Order of two Bloch levels at Γ in a tetragonal lattice with space group P4̄n2

A particle in the infinite continuum has H = −∇² + V, with

V = −C₁ + 0.6 C₂ − 0.8 C₃
C₁ = cos x cos z + cos y cos z
C₂ = cos x sin z − cos y sin z
C₃ = sin 2x sin y − sin x sin 2y

The coordinates are the phases bᵢ·r of the cell's reciprocal basis, so ∇² = ∂x² + ∂y² + 0.75∂z², with energies in units of ħ²b₁²/2m. Reciprocal vectors G = (h, j, l) have integer entries, and |G|² = h² + j² + 0.75l².

At Bloch vector k = (0, 0, 0), sector A is even under (x, y, z) → (−y + π, −x + π, −z + π), and odd under (−x + π, y + π, z + π). Sector B is odd under (−x + π, y + π, z + π) and (−y + π, −x + π, −z + π). Bound their lowest levels, E_A and E_B, and Δ = E_B − E_A.

Bounds are rounded outwards (lower ones down, upper ones up). Percentages, and bounds on Δ for this V, come from the printed numbers.

Term by term V ≥ −(1×2 + 0.6×2 + 0.8×2) = −4.8, and subdividing the cell proves V ≥ v = −2.01.

Sector A has symmetrized waves of kinetic energy 0.75, 1, 2, …, of which eleven are needed.

function | kinetic energy t | mean square
f₁ = sin z | 0.75 | 1/2
f₂ = cos x − cos y | 1 | 1
f₃ = sin x sin y | 2 | 1/4
f₄ = cos x cos y sin z | 2.75 | 1/8
f₅ = cos x cos 2z − cos y cos 2z | 4 | 1/2
f₆ = cos x sin 2z + cos y sin 2z | 4 | 1/2
f₇ = cos 2x cos z − cos 2y cos z | 4.75 | 1/2
f₈ = cos 2x sin z + cos 2y sin z | 4.75 | 1/2
f₉ = sin 2x sin y sin z − sin x sin 2y sin z | 5.75 | 1/4
f₁₀ = sin 2x sin 2y | 8 | 1/4
f₁₁ = sin 3x sin y + sin x sin 3y | 10 | 1/2

C₁f₁ = (1/2) f₆
C₂f₁ = (1/2) f₂ − (1/2) f₅
C₃f₁ = f₉
Vf₁ = 0.3 f₂ − 0.3 f₅ − 0.5 f₆ − 0.8 f₉
C₁f₂ = (1/2) f₇
C₂f₂ = f₁ − 2 f₄ + (1/2) f₈
C₃f₂ = f₃ − f₁₀ + (1/2) f₁₁
Vf₂ = 0.6 f₁ − 0.8 f₃ − 1.2 f₄ − 0.5 f₇ + 0.3 f₈ + 0.8 f₁₀ − 0.4 f₁₁

So f₁ has energy θ = 0.75, and squared couplings (after normalization) w₂ = 0.3²×2 = 0.18, w₅ = 0.3² = 0.09, w₆ = 0.5² = 0.25 and w₉ = 0.8²/2 = 0.32. Orthogonal to f₁ and f₂, H ≥ t + v ≥ 2 − 2.01 = −0.01. So E = −0.24 is a lower bound if the Schur complement of H − E on f₁ and f₂ is nonnegative. Each other function lowers that by at most the product of its couplings over t + v − E, which leaves 1/2 × [[a, b], [b, c]], with
a = 0.99 − 0.34/2.23 − 0.32/3.98 ≥ 0.757
c = 2.48 − 0.32/0.23 − 0.36/0.98 − 0.34/2.98 − 0.32/6.23 − 0.16/8.23 ≥ 0.536
b = 0.6
As a > 0 and ac ≥ b², E_A ≥ −0.24. From above, f₁ + u f₂ has energy (0.75 + 1.2 u + 2 u²)/(1 + 2 u²), and u = −0.53 gives E_A ≤ 0.44.

Sector B starts at t = 0.75, 1, 2.75, …, of which nine are needed.

function | t | mean square
g₁ = cos z | 0.75 | 1/2
g₂ = cos x + cos y | 1 | 1
g₃ = cos x cos y cos z | 2.75 | 1/8
g₄ = cos x cos 2z + cos y cos 2z | 4 | 1/2
g₅ = cos x sin 2z − cos y sin 2z | 4 | 1/2
g₆ = cos 2x cos z + cos 2y cos z | 4.75 | 1/2
g₇ = cos 2x sin z − cos 2y sin z | 4.75 | 1/2
g₈ = sin 2x sin y cos z − sin x sin 2y cos z | 5.75 | 1/4
g₉ = sin 3x sin y − sin x sin 3y | 10 | 1/2

C₁g₁ = (1/2) g₂ + (1/2) g₄
C₂g₁ = (1/2) g₅
C₃g₁ = g₈
Vg₁ = −0.5 g₂ − 0.5 g₄ + 0.3 g₅ − 0.8 g₈
C₁g₂ = g₁ + 2 g₃ + (1/2) g₆
C₂g₂ = (1/2) g₇
C₃g₂ = (1/2) g₉
Vg₂ = −g₁ − 2 g₃ − 0.5 g₆ + 0.3 g₇ − 0.4 g₉

Here θ = 0.75, and w₂ = 0.5²×2 = 0.5, w₄ = 0.5² = 0.25, w₅ = 0.3² = 0.09 and w₈ = 0.8²/2 = 0.32. Keeping g₁ and g₂, with E = −0.24 below 2.75 − 2.01:
a = 0.99 − 0.34/2.23 − 0.32/3.98 ≥ 0.757
c = 2.48 − 1/0.98 − 0.34/2.98 − 0.16/8.23 ≥ 1.326
b = −1
As a > 0 and ac ≥ b², E_B ≥ −0.24. From above, g₁ + u g₂ has energy (0.75 − 2 u + 2 u²)/(1 + 2 u²), and u = 0.59 gives E_B ≤ 0.16.

So far −0.68 ≤ Δ ≤ 0.4, which leaves the order open. Now let P project on a sector's n functions of least kinetic energy, listed above or not. Ritz's upper bound ignores the rest. Schur's lower bound keeps the couplings to them, but lowers V to −2.01 among them. Aronszajn's lowers W = V + 2.01 ≥ 0 to WP(PWP)⁻¹PW, and also bounds the second level, which Temple's inequality needs.

sector | n | Ritz (upper) | Schur | Aronszajn | Temple | (upper − best lower)/splitting | time
A | 1 | 0.75 | −1.12 | −1.03 | no bound | 656% | 2 ms
A | 3 | 0.40 | 0.07 | 0.12 | −2.22 | 103% | 3 ms
A | 8 | 0.301 | 0.211 | 0.220 | −0.198 | 30% | 3 ms
A | 18 | 0.2448 | 0.2375 | 0.2379 | 0.1699 | 2.5% | 3 ms
A | 40 | 0.23916 | 0.23895 | 0.23895 | 0.23513 | 0.077% | 5 ms
A | 89 | 0.2389771 | 0.2389755 | 0.2389756 | 0.2389249 | 0.00055% | 12 ms
B | 1 | 0.75 | −1.28 | −1.05 | no bound | 664% | 4 ms
B | 3 | 0.08 | −0.11 | −0.08 | −0.38 | 59% | 4 ms
B | 7 | −0.002 | −0.046 | −0.043 | −0.152 | 15% | 4 ms
B | 16 | −0.0275 | −0.0333 | −0.0331 | −0.0645 | 2.1% | 5 ms
B | 36 | −0.032129 | −0.032224 | −0.032223 | −0.033313 | 0.035% | 7 ms
B | 80 | −0.0322122 | −0.0322134 | −0.0322133 | −0.0322346 | 0.00041% | 14 ms

Hence −0.2711904 ≤ Δ ≤ −0.2711878, and B is lower. Among all the levels at this k (uncertified), E_A is band 3 and E_B is band 2.

First-order perturbation theory gives Δ = 0, missing the splitting. Second order gives 0.75 − 0.18/0.25 − 0.34/3.25 − 0.32/5 ≈ −0.139 for A, which is provably too low, by about 139% of |Δ|. For B it gives 0.75 − 0.5/0.25 − 0.34/3.25 − 0.32/5 ≈ −1.419, which is provably too low, by about 511% of |Δ|.

By Hellmann–Feynman, ⟨C⟩ is a level's slope in that term's amplitude. Every term has mean 0 in f₁ and g₁. The means in the converged states are uncertified, and the last column is proved.

term | mean in state A | in state B | Δ without the term
C₁ | 0.08 | 0.97 | [0.377, 0.378]
C₂ | −0.84 | −0.04 | [−0.632, −0.631]
C₃ | 0.24 | 0.06 | [−0.344, −0.343]

Removing C₁ reverses the order.